¹⁰⁹Xe in the g9/2–d5/2 shell model with a surface delta force, spin 1/2

¹⁰⁹Xe is modelled as 14 protons and 15 neutrons outside an inert ⁸⁰Zr core, in the finite basis of the orbits 0g9/2 and 1d5/2 at ε = 0 and 3 MeV. They interact only through the surface delta force −4πA δ(Ω₁₂), with all radial integrals set to 1 and A = 0.25 MeV for pairs of isospin 0 and 0.2 MeV for isospin 1. Bound E, the lowest of the 8 levels with spin I = 1/2.

After allowing for any numerical error, bounds are rounded outwards (lower ones down, upper ones up). Gaps come from the printed numbers, and each set of other percentages is rounded to sum to 100%, counting any unlisted rest.

Diagonal elements of the interaction V, in MeV:
g9/2–g9/2, J = 0…9: −1.00, −0.64, −0.24, −0.28, −0.13, −0.23, −0.07, −0.25, −0.04, −0.45
g9/2–d5/2, J = 2…7: −0.48, −0.41, −0.05, −0.44, −0.01, −0.79 (T = 0) and −0.57, 0, −0.21, 0, −0.10, 0 (T = 1)
d5/2–d5/2, J = 0…5: −0.60, −0.41, −0.14, −0.23, −0.06, −0.36
Between J = 0 pairs in g9/2, d5/2, V ≈ [−1.00, −0.77; −0.77, −0.60].

Average over all determinants of protons (g9/2)¹⁰ (d5/2)⁴, neutrons (g9/2)¹⁰ (d5/2)⁵. Pair counts times means of the unrounded V, isospin 0 then 1, are 55·(−0.3409) + 135·(−0.1111) for g9/2–g9/2, 45·(−0.3750) + 135·(−0.1000) for g9/2–d5/2 and (35/3)·(−0.3214) + (73/3)·(−0.1200) for d5/2–d5/2. With Σε = 27, this centroid, taken without regard to spin, is −43.79.

H is the sum over 406 pairs of V + (ε₁ + ε₂)/28, whose lowest eigenvalues, with their (J, T), are at least −1.527 (0, 1), −0.976 (1, 0), −0.955 (7, 0) and −0.900 (5, 0). So E ≥ 406·(−1.527) ≥ −619.97. By Sasaki's bound one pair state holds at most (29 − 1)/2 = 14 pairs, so filling the multiplets gives E ≥ 42·(−1.527) + 42·(−0.976) + 210·(−0.955) + 112·(−0.900) ≥ −406.48.

Minimizing ⟨H⟩ over two-body density matrices that obey necessary conditions gives a lower bound. Coupled to good angular momentum, the matrix has 44 entries, with ⟨I²⟩ = 3/4 and ⟨T²⟩ ≥ 3/4. D, Q and G require ⟨O†O⟩ ≥ 0 for O = aa, a†a† and a†a, and T1 and T2 require ⟨O†O + OO†⟩ ≥ 0 for a†a†a† and a†a†a, in blocks labelled by the rank and isospin of O. Where a row's optimum clearly violates a block not yet imposed, one is named.
conditions | blocks, largest size | E ≥ | gap | violated eigenvalue | time
D | 16, 3 | −362.98 | 19936% | G(1, 0): −19 | 20 ms
DQ | 32, 3 | −45.33 | 83% | G(5, 0): −0.077 | 30 ms
DG | 36, 4 | −47.04 | 190% | Q(0, 1): −0.13 | 40 ms
DQG | 52, 4 | −45.04 | 65% | T2(1/2, 1/2): −0.0063 | 60 ms
+T1 | 76, 16 | −45.04 | 65% | T2(1/2, 1/2): −0.0063 | 0.1 s
+T2 | 103, 50 | −44.99 | 62% | – | 0.9 s
From above, diagonalization (172 states, 0.3 s) gives −44.00. So −44.99 ≤ E ≤ −44.00 MeV, with the lower bound from the +T2 row, whose own certificate isn't printed. Gaps to that upper bound are shares of 1.60 MeV, the depth of V's lowest eigenvalue.

In the trial state, the DQG certificate's squares make up its gap of 1.04 MeV (G 84%, Q 16%). Of its 20 G blocks, these matter most. Listed, from unrounded values, are the lowest eigenvalue at the DQ optimum, the MeV lost if the block is dropped, its squares' value in the trial state, and the main transitions in its leading square.
block | eigenvalue | loss | value | transitions
(3, 0) | −0.06 | 0.11 | 0.64 | 70% d5/2→g9/2, 15% g9/2→g9/2, 13% d5/2→d5/2
(5, 0) | −0.08 | 0.032 | 0.12 | 64% d5/2→g9/2, 20% d5/2→d5/2, 15% g9/2→g9/2
(2, 0) | −0.01 | 0.0058 | 0.08 | 95% d5/2→g9/2

The orbits' occupations (uncertified), and the number of pairs in the fullest J = 0 isotriplet:
optimum | g9/2 | d5/2 | pairs
DQ | 19.83 | 9.17 | 3.80
DQG | 19.85 | 9.15 | 3.38
+T1 | 19.85 | 9.15 | 3.38
+T2 | 19.87 | 9.13 | 3.29
diagonalization | 19.89 | 9.11 | 2.97

With ⟨H⟩ ≤ −44 added, the last rung proves that the lowest state has, on average, 19.16 to 20.00 nucleons in g9/2 and 8.99 to 9.84 in d5/2.